Model of an ion on its second red and first blue sidebands: bounds on ⟨σz⟩

A doublet (σz = ±1, σ₊ = σ₋† = |↑⟩⟨↓|) couples to an untruncated oscillator a. In units of a's quantum,
H = a†a + 0.1σz + 0.3(a²σ₊ + a†²σ₋) + 0.6(a†σ₊ + aσ₋).
Enclose ⟨σz⟩ in the lowest of the states that H connects to |0,↓⟩ (no quanta).

Bounds are rounded outwards (lower ones down, upper ones up), and pivots are rounded down. Widths come from the printed numbers.

a²σ₊ annihilates |0,↓⟩, and a†σ₊ and a†²σ₋ alternately generate |0,↓⟩, |1,↑⟩, |3,↓⟩, |4,↑⟩, |6,↓⟩, …. In this chain d(n) = ⟨n|H|n⟩ and β(n) = ⟨n−1|H|n⟩², counting sites from 0.
|3j,↓⟩: d(2j) = 3j − 0.1, β(2j) = 0.09(3j)(3j−1).
|3j+1,↑⟩: d(2j+1) = (3j+1) + 0.1 = 3j + 1.1, β(2j+1) = 0.36(3j+1).
Thus d = −0.1, 1.1, 2.9, 4.1, 5.9, 7.1, 8.9, 10.1, … and β = 0, 0.36, 0.54, 1.44, 2.7, 2.52, 6.48, 3.6, ….

The lowest state is a trial state for H + εσz, whose lowest level therefore obeys E(ε) ≤ E(0) + ε⟨σz⟩. So E(0) is needed from above, and E(±ε) from below. The state ψ = (200, −93, 23, −7, 2) has Σψ² = 49231 and Σdψ² = −4000 + 9513.9 + 1534.1 + 200.9 + 23.6 = 7272.5, and the links subtract 2(18600√0.36 + 2139√0.54 + 161√1.44 + 14√2.7) ≥ 25896, so ⟨H⟩ ≤ (7272.5 − 25896)/49231 ≤ −0.3782. Its own value of σz, (−40000 + 8649 − 529 + 49 − 4)/49231 ≈ −0.647, is no bound.

For ε = 0.05, d(2j) = 3j − 0.15 and d(2j+1) = 3j + 1.15. For any weight q > 0, a link can lower the energy by at most qψ(n)² + (β/q)ψ(n−1)², by a completed square. So H ≥ diag R, with R(n) = d(n) − q(n) − β(n+1)/q(n+1) and q(0) = 0. The weights q(2j) = 0.8(3j) and q(2j+1) = 0.8(3j+1) give
R(2j) = 3j − 0.15 − 0.8(3j) − 0.45 = 0.6j − 0.6,
R(2j+1) = 3j + 1.15 − 0.8(3j+1) − 0.1125(3j+2) = 0.2625j + 0.125.
Beyond site 4, R(n) ≥ R(5) = 0.65 ≥ x = −0.4118, so there the pivots of H − x, eliminated inwards by p(n) = d(n) − x − β(n+1)/p(n+1), are at least q(n). From q(5) = 5.6, rounding down:
p(4): 6.2618 − 2.52/5.6 → 5.8118
p(3): 4.5618 − 2.7/5.8118 → 4.0972
p(2): 3.2618 − 1.44/4.0972 → 2.9103
p(1): 1.5618 − 0.54/2.9103 → 1.3762
p(0): 0.2618 − 0.36/1.3762 → 0.0002
All are positive, so E(0.05) ≥ −0.4118.

For ε = −0.05, d(2j) = 3j − 0.05 and d(2j+1) = 3j + 1.05. The same q gives R(2j) = 0.6j − 0.5 and R(2j+1) = 0.2625j + 0.025. Beyond site 4, R(n) ≥ R(5) = 0.55 ≥ x = −0.347, and from q(5) = 5.6:
p(4): 6.297 − 2.52/5.6 → 5.847
p(3): 4.397 − 2.7/5.847 → 3.9352
p(2): 3.297 − 1.44/3.9352 → 2.931
p(1): 1.397 − 0.54/2.931 → 1.2127
p(0): 0.297 − 0.36/1.2127 → 0.0001
So E(−0.05) ≥ −0.347.

Hence ⟨σz⟩ ≥ (−0.4118 + 0.3782)/0.05 = −0.672 and ⟨σz⟩ ≤ (−0.3782 + 0.347)/0.05 = −0.624. With more digits in the energies:
last site kept | ε | lower | upper | width/range of σz
2 | ±0.1 | −0.73 | −0.56 | 0.085
2 | ±0.01 | −1.11 | −0.18 | 0.47
2 | ±0.001 | −5.22 | 3.92 | 4.6
4 | ±0.1 | −0.682 | −0.608 | 0.037
4 | ±0.01 | −0.655 | −0.641 | 0.0070
4 | ±0.001 | −0.682 | −0.615 | 0.034
8 | ±0.1 | −0.682 | −0.608 | 0.037
8 | ±0.01 | −0.6518 | −0.6444 | 0.0037
8 | ±0.001 | −0.64852 | −0.64778 | 3.7e-4

The curvature −E″(0) ≈ 0.72 adds about 0.72|ε| to the width at small ε, while errors in the energies are divided by |ε|. From the row with last site 8 and ε = ±0.001, −0.64852 ≤ ⟨σz⟩ ≤ −0.64778.